The best order of 6 unequal ions in a linear harmonic trap

6 classical particles move on the x axis: 4 of kind A (charge q = 1, trap energy 2x²), 1 of kind B (charge q = 3, trap energy 2x²) and 1 of kind C (charge q = 4, trap energy 1.5x²). A pair at distance r adds qq′/r. Find the order in the ground state, and enclose its energy E₀.

Bounds, including the cost of other orders, are rounded outwards (lower ones down, upper ones up), and the closest rival's energy down and its slack up. Percentages come from the printed bounds.

Clusters first. Write each trap energy as kx²/2. The k total 23, so Lagrange's identity bounds the trap energy below by Σ_pairs kk′r²/46, and each pair can be minimized alone.
pair | number | energy | best r | minimum
AA | 6 | (8/23)r² + 1/r | 1.129 | 1.3291
AB | 4 | (8/23)r² + 3/r | 1.628 | 2.7646
AC | 4 | (6/23)r² + 4/r | 1.972 | 3.0429
BC | 1 | (6/23)r² + 12/r | 2.844 | 6.3294
So E₀ ≥ 37.53. The sum of a triple's three such pair energies has the minimum (certified as below) AAA 4.449 (×4), AAB 7.326 (×6), AAC 7.790 (×6), BAC 12.304 (×4). Each pair lies in 4 triples, and dividing the total by 4 gives E₀ ≥ 39.42. The 15 clusters of 4, divided by 6, give 40.83. The 6 clusters of 5, divided by 4, give 41.94.

In a fixed order each pair energy is convex in x′ − x, so it lies above its tangent at trial positions, a constant force qq′/r². The particles then decouple. With G the net force on one from the others, minimizing kx²/2 − Gx gives E ≥ E_trial − Σ (kx − G)²/(2k) for that whole order. Take BAAAAC at −1.7, −0.7, −0.2, 0.3, 0.8, 2. For each later particle, a row gives the distance, the pair energy and the force on that particle.
B₁ | 1, 3, 3 | 1.5, 2, 1.333 | 2, 1.5, 0.75 | 2.5, 1.2, 0.48 | 3.7, 3.243, 0.877
A₂ | 0.5, 2, 4 | 1, 1, 1 | 1.5, 0.667, 0.444 | 2.7, 1.481, 0.549
A₃ | 0.5, 2, 4 | 1, 1, 1 | 2.2, 1.818, 0.826
A₄ | 0.5, 2, 4 | 1.7, 2.353, 1.384
A₅ | 1.2, 3.333, 2.778
particle | G | kx | slack
B₁ | −6.44 | −6.8 | 0.016
A₂ | −2.993 | −2.8 | 0.0047
A₃ | −0.493 | −0.8 | 0.012
A₄ | 0.366 | 1.2 | 0.087
A₅ | 3.146 | 3.2 | 0.00036
C₆ | 6.414 | 6 | 0.029
The rows' pair energies sum to 10.943 + 5.148 + 4.818 + 4.353 + 3.333, and the trap adds 14.300. The minimum for BAAAAC is therefore in [42.74, 42.90].

trial for BAAAAC | lower | upper | gap/E₀
equal spacing 0.7 from −1.65, matched to the equilibrium | 18 | 47 | 68%
equilibrium rounded to 0.1 | 42.74 | 42.90 | 0.37%
equilibrium rounded to 0.01 | 42.847 | 42.877 | 0.070%
equilibrium rounded to 0.001 | 42.874620 | 42.874661 | 9.6×10⁻⁵%
Measured from the final upper bound, the cluster bounds leave 12%, 8.1%, 4.8% and 2.2%.

The closest rival, ABAAAC, taken at −1.66, −0.92, −0.15, 0.33, 0.84, 2.09, has the unbalanced forces 0.026, −0.114, −0.059, 0.057, 0.073, −0.013, so it can't go below its energy less its slack, 46.415 − 0.004 = 46.411. Certifying all 15 orders (up to reflection) at their equilibria, in interval arithmetic, took 0.02 s.
rank | order | spacings | E, at least
1 | BAAAAC | 0.97, 0.50, 0.48, 0.51, 1.24 | 42.874654
2 | ABAAAC | 0.74, 0.77, 0.48, 0.51, 1.25 | 46.41
3 | AAAABC | 0.54, 0.48, 0.47, 0.77, 1.52 | 47.21
4 | AABAAC | 0.54, 0.69, 0.72, 0.52, 1.25 | 48.02
5 | AAABAC | 0.54, 0.48, 0.70, 0.74, 1.27 | 48.28
6 | ACAAAB | 0.78, 0.89, 0.48, 0.50, 0.97 | 49.30
7 | AAAACB | 0.54, 0.47, 0.47, 0.86, 1.30 | 51.00
8 | AACAAB | 0.53, 0.74, 0.80, 0.50, 0.97 | 52.14
9 | AAACAB | 0.53, 0.47, 0.76, 0.80, 0.98 | 52.67
10 | ABAACA | 0.72, 0.77, 0.49, 0.90, 0.77 | 53.10
11 | AABACA | 0.53, 0.67, 0.73, 0.91, 0.76 | 55.01
12 | AAABCA | 0.53, 0.47, 0.68, 1.18, 0.75 | 55.71
13 | AACABA | 0.52, 0.73, 0.82, 0.79, 0.71 | 56.22
14 | AAACBA | 0.52, 0.47, 0.75, 1.12, 0.69 | 57.18
15 | AABCAA | 0.52, 0.66, 1.10, 0.72, 0.51 | 58.54
The first equilibrium's energy is at most 42.874655. So 42.874654 ≤ E₀ ≤ 42.874655, and the ground state is BAAAAC. Any inequivalent order costs at least 3.5 more, about 8.2% of E₀.